A one-dimensional cluster A₃B₂ with contact forces

The real line holds three bosons A of mass 1 and two bosons B of mass 1. H = Σpᵢ²/2mᵢ + Σgᵢⱼδ(xᵢ − xⱼ) over ten pairs (ħ = 1), where g(AA) = −4, g(AB) = −1 and g(BB) = −1. Is A₃B₂ stable, and where is the bottom E of its spectrum?

Decimal bounds, including those on the margin of stability, are rounded outwards (lower ones down, upper ones up). Percentages come from the printed bounds.

A pair of reduced mass μ has the cusp exp(−κ|x|), with κ = −μg: κ(AA) = 4 × 1/2 = 2, κ(AB) = 1 × 1/2 = 1/2 and κ(BB) = 1 × 1/2 = 1/2. So A₂ is bound at −½ × 2 × 4 = −4, AB is bound at −½ × 1/2 × 1 = −1/4 and B₂ is bound at −½ × 1/2 × 1 = −1/4.

Hall–Post: the internal kinetic energy is the sum of the pairs' relative ones with weights (mᵢ + mⱼ)/5, and each weight divides that pair's energy. That gives E ≥ −3 × 4/(2/5) − 6 × (1/4)/(2/5) − (1/4)/(2/5) = −275/8 = −34.3750.

Barta: E is at least the least Hψ/ψ of any positive ψ. The product ψ of the ten cusps cancels every δ, and decays in each gap at the rate a = Σκ of the pairs spanning it. With vᵢ = −∂ᵢ ln ψ/mᵢ, the six orderings up to reflection have
ordering | a | v | Hψ/ψ = −Σ½mv² | probability
AAABB | 5, 6, 3, 2 | −5, −1, 3, 1, 2 | −25/2 − 1/2 − 9/2 − 1/2 − 2 = −20 | 40/117
AABAB | 5, 6, 6, 2 | −5, −1, 0, 4, 2 | −25/2 − 1/2 − 8 − 2 = −23 | 20/117
AABBA | 5, 6, 6, 5 | −5, −1, 0, 1, 5 | −25/2 − 1/2 − 1/2 − 25/2 = −26 | 8/117
ABAAB | 5, 6, 6, 2 | −5, −1, 0, 4, 2 | −25/2 − 1/2 − 8 − 2 = −23 | 20/117
ABABA | 5, 6, 6, 5 | −5, −1, 0, 1, 5 | −25/2 − 1/2 − 1/2 − 25/2 = −26 | 4/117
BAAAB | 2, 6, 6, 2 | −2, −4, 0, 4, 2 | −2 − 8 − 8 − 2 = −20 | 25/117
The least value, in AABBA and ABABA, proves E ≥ −26. The probabilities go as 1/Πa, halved for ABABA and BAAAB with no separate mirror image, and averaging gives E ≤ −844/39 ≤ −21.6410.

The v need not be a gradient. Squaring ∂ᵢ + mᵢvᵢ proves E ≥ −max Σ½mv² whenever the separation speeds of two neighbours, before and after their exchange, add up to at least −2g: 8 for AA, 2 for AB and 2 for BB. The optimum rounds to this, with v reversed and negated in mirror images.
ordering | v | Σ½mv²
AAABB | −5.22, −1.22, 2.78, 1.33, 2.33 | 21.8315
AABAB | −4.97, −0.97, 0.1, 3.55, 2.31 | 21.7952
AABBA | −4.78, −0.78, 0.11, 1.11, 4.35 | 21.81175
ABAAB | −4.74, −1.15, −0.22, 3.78, 2.35 | 21.8247
ABABA | −4.54, −1.11, 0, 1.11, 4.54 | 21.8437
BAAAB | −2.41, −4, 0, 4, 2.41 | 21.8081
In AAABB, for instance, AA has 2 × 4 = 8, AB has −1.45 + 3.45 = 2 with AABAB and BB has 2 × 1 = 2. Hence E ≥ −21.8437.

For an upper bound, let the rate in a gap depend freely on the two groups that it separates: a = 5 for A–A₂B₂, 2.3 for B–A₃B, 6.1 for A₂–AB₂, 6.1 for AB–A₂B and 3.5 for B₂–A₃.
ordering | probability | v | Σ½mv² | contacts Σga
AAABB | 0.3157 | −5, −1.1, 2.6, 1.2, 2.3 | 19.85 | −20 − 24.4 − 3.5 − 2.3 = −50.2
AABAB | 0.1812 | −5, −1.1, 0, 3.8, 2.3 | 22.97 | −20 − 6.1 − 6.1 − 2.3 = −34.5
AABBA | 0.0833 | −5, −1.1, 0, 1.1, 5 | 26.21 | −20 − 6.1 − 6.1 − 5 = −37.2
ABAAB | 0.1812 | −5, −1.1, 0, 3.8, 2.3 | 22.97 | −5 − 6.1 − 24.4 − 2.3 = −37.8
ABABA | 0.0417 | −5, −1.1, 0, 1.1, 5 | 26.21 | −5 − 6.1 − 6.1 − 5 = −22.2
BAAAB | 0.1969 | −2.3, −3.8, 0, 3.8, 2.3 | 19.73 | −2.3 − 24.4 − 24.4 − 2.3 = −53.4
The unrounded entries give E ≤ −21.7374, and sums of 3, 8 and 24 such functions, with identical particles told apart and then symmetrized, give −21.7545, −21.7698 and −21.7745 (3.5 s).

Against E ≤ −21.7745, relative gaps are 58% for Hall–Post, 19% for Barta and 0.20% for the unrounded v, whose bound is −21.8179 (20 ms). Uncertified, the optimum's multipliers (and the trial state) give probability 0.297 (0.306) to AAABB, 0.184 (0.194) to BAAAB and 0.187 (0.183) to ABAAB, the trial state's three likeliest orderings, while ⟨δ⟩ is 2.79 (2.78) for AA, 1.50 (1.49) for AB and 1.23 (1.23) for BB.

The same bound on the fragments gives thresholds of at least −18.3438 for B + A₃B, −65/4 for B₂ + A₃, at least −6.8690 for A + A₂B₂, at least −5.2795 for AB + A₂B and −5 for A₂ + AB₂. So A₃B₂ is stable, by at least 3.4307, or about 16% of |E|.